Anharmonic zero-point energy of BO₂⁻

In dimensionless normal coordinates q ∈ ℝ⁴, without rotational and Coriolis terms, model BO₂⁻ by H = Σωᵢ(pᵢ² + qᵢ²)/2 + V₃ + V₄ + 0.1Σqᵢ⁶, with pᵢ = −i∂ᵢ. In cm⁻¹, ω₁ = 1953 (B–O stretch), ω₂ = 1097 (B–O stretch), ω₃ = 592 (bend) and ω₄ = 592 (bend), and

V₃ = −208q₁²q₂ − 34q₂³ + 67(q₂q₃² + q₂q₄²),
V₄ = 6.5q₁⁴ + 18q₁²q₂² − 23(q₁²q₃² + q₁²q₄²) + 1.4q₂⁴ − 9.6(q₂²q₃² + q₂²q₄²) + 2.6(q₃⁴ + q₄⁴) + 5.1q₃²q₄².

These are the leading terms, rounded, of a fit to B3LYP/def2-TZVPPD gradients, and the sextic wall is added by hand. Bound the lowest eigenvalue E. All claims are about this model, not about experiment.

Bounds, including any figure marked "at least", are rounded outwards (lower ones down, upper ones up), and the threshold for t is rounded up. Widths and percentages come from the printed numbers.

The wall is needed. Without it, the potential along q = t(0, −1, 1, 0) is 844.5t² − 33t³ − 5.6t⁴, negative beyond t = 9.69, so a wave packet moved out there has arbitrarily low energy.

The harmonic ground state has energy 2117, plus ¾(6.5 + 1.4 + 5.2) + ¼(18 − 46 − 19.2 + 5.1) = −0.7 from V₄ and 0.75 from the wall. So E ≤ 2117.05. At second order, V₃'s mean slopes lower this by 88²/2194 = 3.530, and its three-quantum states by 3.409 (2.162 from q₁²q₂). The result, 2110.111, is no bound.

For polynomials Wᵢ(q), ‖(∂ᵢ + Wᵢ)ψ‖² ≥ 0 says that pᵢ² ≥ ∂ᵢWᵢ − Wᵢ². So E ≥ L if the potential plus Σωᵢ(∂ᵢWᵢ − Wᵢ²)/2 − L is a sum of squares. A semidefinite program finds W and Gram matrices of sizes 10, 6, 6, 2, 6, 2, 2 and 1, which are then made exact and checked. The slack is the distance from L to the best upper bound, 2110.13, relative to the 6.92 by which the harmonic state lies above that.

terms in Wᵢ | coefficients | L | slack | time
linear | 5 | 1210.4 | 13000% | 100 ms
linear, and qᵢ², qᵢ³ | 10 | 1941.3 | 2440% | 100 ms
any quadratic (without qᵢ³) | 12 | 1662.3 | 6470% | 100 ms
cubic in qᵢ and one other mode | 28 | 2109.1 | 15% | 100 ms
any cubic | 28 | 2109.1 | 15% | 100 ms

Ritz's method gives E ≤ 2113.54 with up to 2 quanta (15 states), 2110.15 with up to 4 quanta (70 states) and 2110.13 with up to 6 quanta (210 states). Up to 14 quanta change none of these digits.

The last certificate's largest terms are

W₁ ≈ 0.9978q₁ − 0.0822q₁q₂ − 0.0055q₁q₃² − 0.0055q₁q₄² + 0.0029q₁³
W₂ ≈ 0.9977q₂ − 0.0702 − 0.0423q₁² − 0.0308q₂² + 0.0267q₃²
W₃ ≈ 0.9971q₃ + 0.0633q₂q₃ − 0.0191q₁²q₃ − 0.0065q₂²q₃ + 0.0042q₃³
W₄ ≈ 0.9971q₄ + 0.0633q₂q₄ − 0.0191q₁²q₄ − 0.0065q₂²q₄ + 0.0042q₄³

To first order, −208q₁²q₂ calls for 2·(−208)/5003 = −0.083 as the coefficient of q₁q₂ in W₁; the optimum has −0.082. The dual program is a relaxation: it minimizes the energy over moments of q that obey just these inequalities. The next table gives the fall in L when one Wᵢ alone is kept linear, and uncertified moments for linear W / cubic W / the best Ritz state.

mode | loss | ⟨q⟩ | ⟨q²⟩ | ⟨q⁴⟩
1 (1953) | 290 | 0 | 1.136 / 0.506 / 0.506 | 72.39 / 0.69 / 0.77
2 (1097) | 44 | 0.038 / 0.081 / 0.080 | 0.625 / 0.514 / 0.513 | 21.57 / 0.75 / 0.79
3 (592) | 1.1 | 0 | 0.866 / 0.502 / 0.502 | 42.02 / 0.76 / 0.75
4 (592) | 1.1 | 0 | 0.866 / 0.502 / 0.502 | 42.02 / 0.76 / 0.75

Of the first row's slack, the second row (one-mode terms) removes 81%, and the fourth (those and pairs of modes) 99.89%. For this model of BO₂⁻, 2109.1 ≤ E ≤ 2110.13, a width of 0.049% of E. The harmonic value 2117 is too high by at least 6.8, and the second-order one is not excluded. With the wall raised from 0.1, the same methods give [2110.3, 2111.7] (width 1.4) at 0.3 and [2113.7, 2117.0] (width 3.3) at 1.

Gaps and ratios use the printed bounds unless stated. Intermediate decimals and uncertified values are each rounded from full precision. The final lower bound is the row 'any cubic', and needs its whole certificate, not just the terms printed.